Bose–Bose mixture on the diamond lattice at filling 1/2 + 1/2

Each site of the infinite diamond lattice holds any number of bosons a and b, with n = n_a + n_b. A site has 4 neighbours.
H = −Σ_⟨ij⟩ K_ij + Σ u_i, with K_ij = a_i†a_j + b_i†b_j + h.c. and u = 15n_a(n_a − 1) + 30n_b(n_b − 1) + (15/2)n_a n_b.
Bound e, the lowest energy per site at mean density ⟨n_a⟩ = 1/2 and ⟨n_b⟩ = 1/2.

Bounds and percentage ranges are rounded outwards (lower ends down, upper ends up), and the tail's coefficients down. Gaps and other percentages come from the printed numbers.

Anderson's bound writes H as a sum of overlapping cluster Hamiltonians h, each at least its lowest level. Single bonds need no chemical potential here. Each h conserves N = Σ n, so small N can be diagonalized (levels at or near the minimum are rounded down, to certified floors). For the tail of large N, h is bounded by a sum of one-site floors, since ±K_ij ≤ n_i + n_j, and minimizing over the composition gives u ≥ (93/8)n² − 15n_a − 30n_b. Of the coefficients of n_a and n_b, the lower is used for n.
A bond has h = −K₁₂ + ¼(u₁ + u₂). On |a, b⟩, |ab, 0⟩ (symmetrized) it is [0, −2; −2, 15/8]. For N = 0…5 the lowest levels, with their (N_a, N_b), are 0, −1 (1, 0), −1.2714 (1, 1), 0.354 (2, 1), 2.987 (2, 2), 10.685 (3, 2). For whole n the floor is 2.90625n² − 8.5n ≥ 8n − 23.344 on each end, so h ≥ 8N − 46.688, which is at least 1.312 from N = 6 on. So e ≥ 2 × (−1.2714) ≥ −2.543.

For the star of bonds around a site, let h be 0.49u − 1.3n_a − 1.44n_b at the centre, plus the mean of 0.51u − 0.89n_a − 1.05n_b − 2K over its 4 neighbours. For N = 0…7 the lowest levels, with their (N_a, N_b), are 0, −2.012 (0, 1), −2.904 (1, 1), −3.346 (2, 1), −3.6455 (2, 2), −3.645 (2, 3), −3.309 (3, 3), −2.665 (3, 4), and none is below −1.875 from there to N = 15. For whole n the floor is 5.69625n² − 18.14n ≥ 5.8n − 25.095 on the centre and 1.4821n² − 4.5875n ≥ 5.8n − 17.8364 on each of 4 tips, so h ≥ 5.8N − 96.4406, which is at least −3.6406 from N = 16 on. The stars add up to H with u replaced by u − 2.19n_a − 2.49n_b, so e ≥ 2.34 − 3.6455 ≥ −1.306.

Trial states bound e from above. The best Gutzwiller product of one-site states that was found has probabilities P(0), P(1), … ≈ 0.146, 0.710, 0.143, 0.001, <0.001, … with |⟨a⟩| = 0.52 and |⟨b⟩| = 0.48. From its unrounded amplitudes, on-site energy 1.2591 and hopping −2.0028 give e ≤ −0.743. Products of clusters of 2 sites, holding 1/4 of the bonds, give −0.788. Those of 3 sites, holding 1/3 of the bonds, give −0.803.

In the table, a cluster's bonds first have equal weights within a class, each with its share of its ends. Then each u, n_a, n_b and bond gets its own weight. The chemical potential is optimized for every entry. Sectors up to the listed N are certified one by one, on symmetric states, which hold the lowest level by Perron–Frobenius. An asterisk means that the tail's floor is reached, so a higher N could do better. Gaps from the reweighted bounds to −0.803 are relative to T = 2.05, the size of the hopping energy in the cluster product.
clusters | sites | N ≤ | states in the largest sector | e ≥ (equal) | e ≥ (reweighted) | gap | seconds
bonds | 2 | 18 | 50 | −2.543 | −2.543 | 85% | 0.9
pairs of adjacent bonds | 3 | 10 | 225 | −1.728 | −1.696 | 44% | 2
stars | 5 | 15 | 8579 | −1.327* | −1.305* | 24% | 19

For the stars, leaving the weights of n or of u unoptimized gives −1.311 or −1.317. With all weights free, also making equivalent sites agree on every P(n) up to n = 4 gives −1.280. Thus −1.280 ≤ e ≤ −0.803, and the Gutzwiller bound is too high by 2.9% to 27% of T.

With the hopping scaled by s, using reweighted pairs of adjacent bonds:
s | e ≥ | Gutzwiller e ≤
1/4 | −0.122 | 0.000
1/2 | −0.487 | −0.013
3/4 | −1.037 | −0.292
5/4 | −2.420 | −1.279
3/2 | −3.187 | −1.868
2 | −4.801 | −3.161
As e is concave in s, the true hopping energy at s = 1 is at least (−4.801 + 0.803)/1 = −3.998 and at most (−0.803 + 0.122)/0.75 = −0.908.